The best shape of cluster for the Hubbard model with correlated hopping on the cubic lattice of linked octahedra at n = 1/4

Spin-½ electrons move on an infinite three-dimensional lattice with sites A, B, C, D, E and F in each cell. Each cell's bonds, with the far end's cell offset in brackets, are of two types:
  α: A–B, A–C, A–E, A–F, B–C, B–D, B–F, C–D, C–E, D–E, D–F, E–F
  β: A–D(1,0,0), B–E(0,1,0), C–F(0,0,1)
Each site has five bonds.

  H = Σ_bonds [−t T_ij + κ(X_ij + X_ji)] + Σ_sites U d_i,

with T_ij = Σ_σ (c†_iσ c_jσ + h.c.), n_i = n_i↑ + n_i↓, d_i = n_i↑ n_i↓ and X_ij = Σ_σ (c†_iσ c_jσ + h.c.) n_i,−σ. Here t = 1, κ = 0.8 and U = 5. There are n = 1/4 electrons per site, or 3/2 per cell, and e is the ground-state energy per site.

Which of these clusters of six sites gives the highest lower bound on e? Sites are named by position, so B100 is site B of cell (1,0,0).
  (a) A000 B000 A010 B010 E010 E020
  (b) A000 B000 D000 E010 B100 D100
  (c) A000 B000 D000 A010 D010 E010
  (d) A000 A100 B100 D100 E100 D200
  (e) A000 B000 C000 D000 F001 D100
  (f) A000 B000 C000 D000 B001 F001
  (g) A000 B000 C000 D000 F001 E010
  (h) A000 B000 C000 D000 E000 E010
  (i) A000 B000 C000 D000 E000 F001

Bounds are rounded outwards (lower ones down, upper ones up), and a tiny safety margin can shift even round values. Gaps come from the printed numbers.

Averaging a ground state over the lattice's symmetries keeps its energy and gives equivalent terms equal means. All sites are equivalent. So if a cluster operator h has the same total coefficient, for each type of term, as one cell of H − μ Σ n_i, then 6e − 1.5μ = ⟨h⟩, which is at least the lowest level λ of h over all sectors of particle number and Sᶻ. Each bound has its own best μ, and a cluster's means refer to a mixture of the lowest states of h with the right density. A cell has twelve α bonds and three β bonds, so with the sites numbered as listed, equal weights are:
cluster | bonds | shape | weight of a bond (α, β) | of a site
(a) | α 12 34 35, β 25 46 | path | 4, 3/2 | 1
(b) | α 12 23 56, β 16 24 | tree | 4, 3/2 | 1
(c) | α 12 23 46 56, β 26 | tree | 3, 3 | 1
(d) | α 23 25 34 45, β 14 26 | 4-ring, two dangling sites | 3, 3/2 | 1
(e) | α 12 13 23 24 34, β 16 35 | two triangles, two dangling sites | 12/5, 3/2 | 1
(f) | α 12 13 23 24 34 56, β 36 | two triangles, two dangling sites | 2, 3 | 1
(g) | α 12 13 23 24 34, β 26 35 | two triangles, two dangling sites | 12/5, 3/2 | 1
(h) | α 12 13 15 23 24 34 35 45, β 26 | four triangles, one dangling site | 3/2, 3 | 1
(i) | α 12 13 15 23 24 34 35 45, β 36 | four triangles, one dangling site | 3/2, 3 | 1

Upper bounds come from trial states. Uncorrelated sites, filled at random so as to minimize just the on-site terms, have energy 0. A Hartree–Fock state in a doubled cell (local spins up to 0.10, a net spin of 0.04 per site, densities that differ by up to 0.11 on equivalent sites) gives e ≤ −0.8125. Separate rods holding 13/15 of the bonds, in matrix-product states of bond dimension 120, give e ≤ −0.9066. A gap is the distance from a lower bound to −0.9066, relative to the energy 0.9066 gained over the uncorrelated sites.

Each bound is at its best μ. N lists the particle numbers in one optimal mixture, with uncertified probabilities.
cluster | equal weights | optimized weights | gap | N | seconds
(a) | −1.3263 | −1.1743 | 30% | 1 (0.50), 2 (0.50) | 0.5
(b) | −1.3407 | −1.1685 | 29% | 1 (0.50), 2 (0.50) | 1
(c) | −1.2666 | −1.1434 | 26% | 1 (0.50), 2 (0.50) | 0.3
(d) | −1.2838 | −1.1332 | 25% | 1 (0.50), 2 (0.50) | 0.3
(e) | −1.2730 | −1.1256 | 24% | 1 (0.50), 2 (0.50) | 2
(f) | −1.2029 | −1.1268 | 24% | 1 (0.501), 2 (0.498), others (0.001) | 2
(g) | −1.2755 | −1.1232 | 24% | 1 (0.50), 2 (0.50) | 0.6
(h) | −1.1440 | −1.1062 | 22% | 1 (0.501), 2 (0.498), others (0.001) | 1
(i) | −1.1514 | −1.0996 | 21% | 1 (0.500), 2 (0.499), others (0.001) | 0.7

Cluster (i) is best after optimization, while with equal weights (h) is best. Here a cluster with more bonds always gives the better optimized bound. Reweighting helps (b) most, by 0.1722.

The weights of (a), at μ = −3.87, round to
  h = −2.53 T_12 − 4.22 T_34 − 5.25 T_35 − 2.09 T_25 − 0.91 T_46 + 1.57 X_12 + 2.35 X_21 + 3.44 X_34 + 4.02 X_35 + 3.44 X_43 + 4.38 X_53 + 1.66 X_25 + 0.71 X_46 + 1.79 X_52 + 0.64 X_64 + 5.39 d_1 + 4.93 d_2 + 4.89 d_3 + 4.91 d_4 + 4.93 d_5 + 4.95 d_6 + 1.98 n_1 + 3.38 n_2 + 8 n_3 + 3.83 n_4 + 5.57 n_5 + 0.46 n_6.
With 0, 1, 2, … electrons the lowest levels are about 0.00, −1.239, −1.242, −0.50, 3.29, 8.70, 14.44, 21.27, 30.45, 40.20, 49.85, 60.60, 76.44. The proved minimum gives e ≥ [−1.2421 − 3.87 × 1.5]/6 ≥ −1.1746. A separate certificate, not shown, has less rounded coefficients, and its own minimum over all particle numbers gives −1.1743.

The weights of (h), at μ = −3.19, round to
  h = −5.46(T_12 + T_24)/2 − 0.4(T_13 + T_34)/2 − 2.47(T_15 + T_45)/2 − 2.5 T_23 − 1.17 T_35 − 3 T_26 − 8.59(X_12 + X_42)/2 + 12.73(X_13 + X_43)/2 + 0.38(X_15 + X_45)/2 + 5.34(X_21 + X_24)/2 + 3.27 X_23 + 6.32(X_31 + X_34)/2 − 3.54 X_32 − 0.27 X_35 + 2.22(X_51 + X_54)/2 + 1.34 X_53 + 1.92 X_26 + 2.88 X_62 + 38.25(d_1 + d_4)/2 − 14 d_2 + 14.86 d_3 − 5.07 d_5 − 4.04 d_6 + 4.9(n_1 + n_4)/2 + 7.92 n_2 + 2.16 n_3 + 2.3 n_5 + 1.86 n_6.
The levels are about 0.00, −1.853, −1.852, −1.857, −1.60, −1.850, −1.48, −1.13, −0.48, 0.51, 9.92, 34.53, 68.28. The proved minimum gives e ≥ [−1.8572 − 3.19 × 1.5]/6 ≥ −1.1071. A separate certificate with less rounded coefficients gives −1.1062.

For (i), at μ = −3.07, h is the sum over rows of the coefficient times the average of the operators.
operators | equal share | mean at equal shares (uncertified) | optimized coefficient, rounded
T_ij on α bonds, total −12:
  T_12, T_15, T_24, T_45 | 1/2 | 0.43 | −0.52
  T_13, T_23, T_34, T_35 | 1/2 | 0.52 | −11.48
d_i, total 30:
  d_1, d_2, d_4, d_5 | 2/3 | 0.0003 | 51.54
  d_3 | 1/6 | 0.001 | −17.77
  d_6 | 1/6 | 0.00006 | −3.77
X_ij on α bonds, total 19.2:
  X_12, X_15, X_21, X_24, X_42, X_45, X_51, X_54 | 1/2 | 0.01 | 23.2
  X_13, X_23, X_43, X_53 | 1/4 | 0.01 | −16.15
  X_31, X_32, X_34, X_35 | 1/4 | 0.02 | 12.15
X_ij on β bonds, total 4.8:
  X_36 | 1/2 | 0.01 | 1.92
  X_63 | 1/2 | 0.003 | 2.88
n_i, total 18.42:
  n_1, n_2, n_4, n_5 | 2/3 | 0.23 | 6.38
  n_3 | 1/6 | 0.41 | 10.37
  n_6 | 1/6 | 0.17 | 1.67
The terms that leave no choice add −3 T_36.
The levels are about 0.00, −1.992, −1.993, −1.995, −1.77, −1.60, −0.80, −0.18, 0.30, 8.22, 17.10, 39.30, 66.84. The proved minimum gives e ≥ [−1.9954 − 3.07 × 1.5]/6 ≥ −1.1001. A separate certificate with less rounded coefficients gives −1.0996. Equal weights let ⟨n_3⟩ exceed ⟨n_6⟩ by 0.24, and the optimum brings both to about 0.25.

The gap 0.1930 of (i) splits among the terms of H by the difference of their uncertified means:
term | coefficient per site | mean in the bound | in the best trial state | part of the gap
T_ij on α bonds | −2 | 0.453 | 0.445 | 0.016
T_ij on β bonds | −0.5 | 0.456 | 0.094 | 0.181
d_i | 5 | 0.00031 | 0.00030 | −0.00005
X_ij on α bonds | 3.2 | 0.0082 | 0.0084 | 0.001
X_ij on β bonds | 0.8 | 0.008 | 0.002 | −0.005

Two shapes can share H, each adding its own λ. Pairing (i) with (a), (b), (c), (d), (e), (f), (g) or (h) gains nothing at this precision.

Result: −1.0996 ≤ e ≤ −0.9066, a gap of 21%. The lower bound comes from the separate certificate for cluster (i). The best mean-field energy found, −0.8125, is too high by 0.0941 to 0.2871.

With U and κ set to zero, the optimized bounds become (a) −1.2501, (b) −1.2501, (c) −1.2501, (d) −1.2501, (e) −1.2501, (f) −1.2501, (g) −1.2501, (h) −1.2501 and (i) −1.2501, so now (a), (b), (c), (d), (e), (f), (g), (h) and (i) tie for best.